Anticommutation bounds for the Kitaev model in a field on a 2×4 grid

With Pauli matrices X, Y, Z on 8 sites, H is the sum of
3XᵢXⱼ on i–j = 2–3, 6–7
3YᵢYⱼ on i–j = 1–2, 3–4, 5–6, 7–8
3ZᵢZⱼ on i–j = 1–5, 2–6, 3–7, 4–8
−2Zᵢ on every site
Bound its lowest eigenvalue E₀.

Bounds, including those on the stars' eigenvalues, are rounded outwards (lower ones down, upper ones up). Percentages come from the printed bounds.

The 18 terms alone give E₀ ≥ −10×3 − 8×2 = −46. If strings P anticommute in pairs, (Σ cP)² = Σ c². Split H into such groups, and add up their minima:
  3X₂X₃ + 3Y₃Y₄ + 3Z₃Z₇ ≥ −√27
  3X₆X₇ + 3Y₅Y₆ + 3Z₂Z₆ ≥ −√27
  3Y₁Y₂ + 3Z₁Z₅ ≥ −√18
  3Y₇Y₈ + 3Z₄Z₈ ≥ −√18
  the 8 terms left, one by one, ≥ −16
So E₀ ≥ −2×√27 − 2×√18 − 8×2 ≥ −34.878.

Halving some terms between two groups does better:
  1.5X₂X₃ + 1.5Y₁Y₂ + 3Z₂Z₆ ≥ −√13.5
  1.5X₂X₃ + 1.5Y₃Y₄ + 3Z₃Z₇ ≥ −√13.5
  1.5X₆X₇ + 1.5Y₅Y₆ − 2Z₆ ≥ −√8.5
  1.5X₆X₇ + 1.5Y₇Y₈ − 2Z₇ ≥ −√8.5
  1.5Y₁Y₂ + 3Z₁Z₅ ≥ −√11.25
  1.5Y₃Y₄ − 2Z₄ ≥ −2.5
  1.5Y₅Y₆ − 2Z₅ ≥ −2.5
  1.5Y₇Y₈ + 3Z₄Z₈ ≥ −√11.25
  the 4 terms left, one by one, ≥ −8
So E₀ ≥ −2×√13.5 − 2×√8.5 − 2×√11.25 − 2×2.5 − 4×2 ≥ −32.888.

Or split H into stars, each with the field on a site and half of each of its bonds. Their lowest eigenvalues are at least −3.808 for {1,4,5,8} and −4.093 for {2,3,6,7}, so E₀ ≥ −31.604.

From above, take a stabilizer state with Z₃ = Z₄ = Z₅ = Z₆ = +1 and Y₁Y₂ = Y₇Y₈ = −1. The other 12 terms average 0, as each anticommutes with one of these (X₂X₃ with Z₃, X₆X₇ with Z₆, Y₃Y₄ with Z₃, Y₅Y₆ with Z₅, Z₁Z₅ with Y₁Y₂, Z₂Z₆ with Y₁Y₂, Z₃Z₇ with Y₇Y₈, Z₄Z₈ with Y₇Y₈, …). So E₀ ≤ −2×3 − 4×2 = −14.

Diagonalization certifies −19.66378 ≤ E₀ ≤ −19.66377. Relative to that upper bound, the groups are 67% off, the stars 61% and the stabilizer state 29%. A moment bound minimizes ⟨H⟩ requiring only ⟨O†O⟩ ≥ 0, for O in the span of 1 and:
  the 24 single Paulis (20 moments after symmetry): E₀ ≥ −31.038, 58% off
  the 18 terms, knowing only which anticommute (Lovász): E₀ ≥ −31.599, 61% off
  the terms, with their true products (41 moments): E₀ ≥ −20.939, 6.5% off
  + all strings on a site or bond (153 moments): E₀ ≥ −20.010, 1.8% off
  + products of touching terms (192 moments, 0.1 s): E₀ ≥ −19.781, 0.60% off
  + products of any two terms (465 moments, 1 s): E₀ ≥ −19.66378, <0.001% off

Uncertified means of each type of term:
term | Lovász | last relaxation | a ground state
XX | −0.364 | −0.391 | −0.391
YY | −0.380 | −0.717 | −0.717
ZZ | −0.887 | −0.438 | −0.438
Z | 0.887 | 0.216 | 0.216